Squares of differential operators for a position-dependent mass

(a) On the line, with p = −i d/dx, let H = 4px²p + p² + (1/2)x⁴ − 4x². Enclose E₀, the infimum of ⟨H⟩.
(b) As in (a), with H = 4px²p + p² + 2x⁴ − 4x².

Bounds are rounded outwards (lower ones down, upper ones up). Gaps and percentages come from the rounded numbers as printed.

(a) H is real, so take ψ real. Products are reduced by parts: ∫fψψ′ = −½∫f′ψ².

The squares
  (1/2)‖x²ψ − 4ψ‖² = ⟨(1/2)x⁴ − 4x² + 8⟩
  4‖xψ′‖² = ⟨4px²p⟩
  ‖ψ′‖² = ⟨p²⟩
add up to ⟨H + 8⟩, so E₀ ≥ −8.

Mixing xψ′ into the squares does better:
  (1/2)‖x²ψ + (14/5)xψ′‖² = ⟨(98/25)px²p + (1/2)x⁴ − (21/5)x²⟩
  (2/25)‖xψ′‖² = ⟨(2/25)px²p⟩
  ‖ψ′ + (2/5)xψ‖² = ⟨p² + (4/25)x² − 2/5⟩
  (1/25)‖xψ‖² = ⟨(1/25)x²⟩
These add up to ⟨H − 2/5⟩, so E₀ ≥ 2/5 = 0.4.

The state e^(−x²/6) has ⟨px²p⟩ = 3/4, ⟨p²⟩ = 1/6, ⟨x⁴⟩ = 27/4 and ⟨x²⟩ = 3/2, so E₀ ≤ 3 + 1/6 + 27/8 − 6 = 13/24 < 0.542.

So 0.400 ≤ E₀ ≤ 0.542, a gap of 2.2% of the height above the least value of H's Weyl symbol (6.52). Numerically (uncertified) E₀ ≈ 0.5158. On the same scale the lower bounds −8.000 and 0.400 miss it by 131% and 1.8%, and the upper by 0.40%.

(b) The squares
  2‖x²ψ − (11/10)ψ‖² = ⟨2x⁴ − (22/5)x² + 121/50⟩
  4‖xψ′‖² = ⟨4px²p⟩
  ‖ψ′ + (3/5)xψ‖² = ⟨p² + (9/25)x² − 3/5⟩
  (1/25)‖xψ‖² = ⟨(1/25)x²⟩
add up to ⟨H + 91/50⟩, so E₀ ≥ −91/50 = −1.82.

Mixing xψ′ into the squares does better:
  2‖x²ψ + (11/8)xψ′ + (3/8)ψ‖² = ⟨(121/32)px²p + 2x⁴ − (27/4)x² − 3/4⟩
  (7/32)‖xψ′ + (3/7)ψ‖² = ⟨(7/32)px²p − 3/56⟩
  ‖ψ′ + (13/8)xψ‖² = ⟨p² + (169/64)x² − 13/8⟩
  (7/64)‖xψ‖² = ⟨(7/64)x²⟩
These add up to ⟨H − 17/7⟩, so E₀ ≥ 17/7 > 2.42.

The state e^(−x²/2) has ⟨px²p⟩ = 3/4, ⟨p²⟩ = 1/2, ⟨x⁴⟩ = 3/4 and ⟨x²⟩ = 1/2, so E₀ ≤ 3 + 1/2 + 3/2 − 2 = 3.

So 2.42 ≤ E₀ ≤ 3.00, a gap of 21% of the height above the least value of H's Weyl symbol (2.78). Numerically (uncertified) E₀ ≈ 2.780. On the same scale the lower bounds −1.82 and 2.42 miss it by 165% and 13%, and the upper by 7.9%.